Exactly solvable pieces for the spin-1 Heisenberg model on a modulated kagome lattice, J = (1, 1/2, 2/3, −3/4)

Spins 1 sit on an infinite kagome lattice with a periodic pattern of couplings. Its 2D cell has twelve sites (A1 to A6, B1 to B3, C1 to C3), and A3(1,−1) is A3 shifted by (1,−1) cells. Each cell's 24 bonds form four symmetry classes:
class 1, J₁ = 1: A1–B2, A2–B1, A3–B1, A4–B3, A5–B2, A6–B3 (making three-site paths)
class 2, J₂ = 1/2: A1–A3(1,−1), A1–A6(0,−1), A2–A4(0,−1), A2–A5(−1,0), A3–A6(−1,0), A4–A5(−1,1) (making triangles)
class 3, J₃ = 2/3: B1–C1, B1–C3, B2–C1, B2–C2, B3–C2, B3–C3 (making hexagons)
class 4, J₄ = −3/4: A1–C1, A2–C1, A3–C3, A4–C3, A5–C2, A6–C2 (making three-site paths)
H = Σ J Sᵢ·Sⱼ counts each bond once, with ħ = 1. Bound the ground-state energy per site, e.

Decimal bounds are rounded outwards (lower ones down, upper ones up). Gaps and percentages come from the printed numbers.

Let cₖ be the mean of ⟨S·S⟩ over class k. The classes have 1/2, 1/2, 1/2 and 1/2 bonds per site, so e = (1/2)c₁ + (1/4)c₂ + (1/3)c₃ − (3/8)c₄. An operator inequality on a small piece, averaged over its symmetry copies, constrains c₁, c₂, c₃ and c₄ in any state. Minimizing e under such constraints gives a lower bound. A piece's sites are numbered as listed, and a sum of spins shares its letter with its quantum number.

Single bonds allow −2 ≤ c₁, c₂, c₃, c₄ ≤ 1, so e ≥ −61/24, with the optimum c = (−2, −2, −2, 1).

Stars.
(a) On the three-arm star {A1, B2, A6(0,−1), A3(1,−1)}, K = S₂+S₃+S₄ and T = S₁+K give S₁·K = (1/2)T(T+1) − (1/2)K(K+1) − 1, with minimum −4 at (K, T) = (3, 2) (next −3 at (2, 1), then −2 at (1, 0)). Its bonds 1–2 (class 1) and 1–3, 1–4 (class 2) give c₁ + 2c₂ ≥ −4, which the last optimum's −6 violates.
(b) The three-arm star {B1, A2, A3, C1} has the levels of (a). Its bonds 1–2, 1–3 (class 1) and 1–4 (class 3) give 2c₁ + c₃ ≥ −4, which the last optimum's −6 violates.
(c) On the four-arm star {B1, A2, A3, C1, C3}, K = S₂+S₃+S₄+S₅ and T = S₁+K give S₁·K = (1/2)T(T+1) − (1/2)K(K+1) − 1, with minimum −5 at (K, T) = (4, 3) (next −4 at (3, 2), then −3 at (2, 1)). Its bonds 1–2, 1–3 (class 1) and 1–4, 1–5 (class 3) give 2c₁ + 2c₃ ≥ −5, which the last optimum's −8 violates.
By c₄ ≤ 1, (a), (b) and (c), e = (3/8)(−c₄) + (1/8)(c₁ + 2c₂) + (1/24)(2c₁ + c₃) + (7/48)(2c₁ + 2c₃) ≥ −3/8 − 1/2 − 1/6 − 35/48 = −85/48, now at c = (−3/2, −5/4, −1, 1).

Simplices.
(d) On the triangle {A1, A6(0,−1), A3(1,−1)}, T = S₁+S₂+S₃ gives S₁·S₂ + S₁·S₃ + S₂·S₃ = (1/2)T(T+1) − 3, with minimum −3 at T = 0 (next −2 at 1, then 0 at 2). Its three bonds of class 2 give 3c₂ ≥ −3, which the last optimum's −15/4 violates.
By c₄ ≤ 1, (b), (c) and (d), e = (3/8)(−c₄) + (1/6)(2c₁ + c₃) + (1/12)(2c₁ + 2c₃) + (1/12)(3c₂) ≥ −3/8 − 2/3 − 5/12 − 1/4 = −41/24, now at c = (−3/2, −1, −1, 1).

Pieces with weighted inner bonds.
(e) On the tailed triangle {A1, B2, A6(0,−1), A3(1,−1)}, K = S₃+S₄, L = S₂+K and T = S₁+L give 2S₁·L + S₃·S₄ = T(T+1) − L(L+1) + (1/2)K(K+1) − 4, with minimum −7 at (K, L, T) = (1, 2, 1) and (2, 3, 2) (next −6 at (0, 1, 0)). Its bonds 1–2 (class 1) and 1–3, 1–4, 3–4 (class 2), counted with their weights, give 2c₁ + 5c₂ ≥ −7, which the last optimum's −8 violates.
By c₄ ≤ 1, (b), (c) and (e), e = (3/8)(−c₄) + (1/15)(2c₁ + c₃) + (2/15)(2c₁ + 2c₃) + (1/20)(2c₁ + 5c₂) ≥ −3/8 − 4/15 − 2/3 − 7/20 = −199/120, now at c = (−3/2, −4/5, −1, 1).

Trial states give upper bounds.
Point the spins in a plane, with A1 at 0°, A2 at 0°, A3 at 0°, A4 at 0°, A5 at 0°, A6 at 0°, B1 at 180°, B2 at 180°, B3 at 180°, C1 at 0°, C2 at 0°, C3 at 0°, and turn them by 120° and 240° per cell along the two axes. Then c₁ = cos 180°, c₂ = cos 120°, c₃ = cos 180° and c₄ = cos 0°, so e ≤ −4/3 < −1.3333.
Put B1, B2 and B3 down and A1, A2, A3, A4, A5, A6, C1, C2 and C3 up, reversing with each step along the second axis. Then 6 of 6, 4 of 6, 6 of 6 and 0 of 6 bonds are antiparallel, so c = (−1, −1/3, −1, 1) and e ≤ −31/24 < −1.2916.
On each antiparallel bond, with i up and j down, now apply exp(−2iθ SˣᵢSʸⱼ), and write s = sin θ, u = cos θ. These gates commute, and a partner of spin S shortens a site's mean spin by u^(2S). Summing 2S over a site's partners gives m = 6 (A1, A4), 4 (A2, A3, A5, A6, C1, C2, C3) and 8 (B1, B2, B3). With g = uᵐ⁻¹, a gated bond's ⟨S·S⟩ is multiplied by gᵢgⱼ + s(gᵢ + gⱼ), and any other's by u^(2S) for each partner that its ends don't share:
  c₁ = −(2/3)u¹⁰ − (1/3)u¹² − (2/3)su³ − (1/3)su⁵ − su⁷
  c₂ = (1/3)u⁴ − (2/3)u⁸ − (2/3)su³ − (2/3)su⁵
  c₃ = −u¹⁰ − su³ − su⁷
  c₄ = (2/3)u⁴ + (1/3)u⁶
At s = 0.16, c ≈ (−1.16959, −0.48706, −1.17840, 0.94135) and e ≤ −1.4523.

Each row keeps the pieces above it, except in the last column. Gaps run from the exact fractions above to the −1.4523 of the gated state, relative to its magnitude.
pieces added | inequalities kept for these pieces (the strongest for each left side) | e ≥ | gap | e ≥ from these and single bonds
single bonds | 8 | −2.5417 | 75% | −2.5417
stars | 17 | −1.7709 | 22% | −1.7709
simplices | 2 | −1.7084 | 18% | −2.2917
pieces with weighted inner bonds | 54 | −1.6584 | 14% | −1.6584
The last column also rests on:
  4c₁ + 2c₃ + c₄ ≥ −7, from weights 2 (1–2, 1–3, 1–4) and 1 (3–4) on the tailed triangle {B1, A3, A2, C1}
  4c₁ + 4c₃ + 2c₄ ≥ −8, from weights 2 (1–2, 1–3, 1–4, 1–5) and 1 (2–3, 4–5) on the bow tie {B1, A2, C1, A3, C3}
  for simplices, e = (1/2)c₁ + (1/3)c₃ + (3/8)(−c₄) + (1/12)(3c₂) ≥ −1 − 2/3 − 3/8 − 1/4 = −55/24
  for pieces with weighted inner bonds, e = (13/24)(−c₄) + (1/20)(2c₁ + 5c₂) + (1/30)(4c₁ + 2c₃ + c₄) + (1/15)(4c₁ + 4c₃ + 2c₄) ≥ −13/24 − 7/20 − 7/30 − 8/15 = −199/120
Of the inequalities kept in all rows together, 66 aren't printed above, as no bound in the table needs them.

So −1.6584 ≤ e ≤ −1.4523. The gated state leaves slack 0.0587 in c₄ ≤ 1, 0.4824 in (b), 0.3040 in (c) and 2.2255 in (e). Multiplied by 3/8, 1/15, 2/15 and 1/20, that is 10.7%, 15.6%, 19.7% and 54.0% of the gap of 0.2061. With e ≤ −1.4523, single bonds and the lettered inequalities force c₁ ≤ −0.321; −1.000 ≤ c₂ ≤ 0.025; c₃ ≤ 0.219; c₄ ≥ 0.450.

Varying J₃ alone also uses:
  2c₁ ≥ −3, from equal weights on the two-arm star {B1, A2, A3}
  c₁ + 2c₃ ≥ −4, from equal weights on the three-arm star {B1, A2, C1, C3}
The bound is then a broken line:
J₃ | optimal c | e ≥
0 to 4/5 | (−3/2, −4/5, −1, 1) | −53/40 − (1/2)J₃
4/5 to 2 | (−1, −1, −3/2, 1) | −9/8 − (3/4)J₃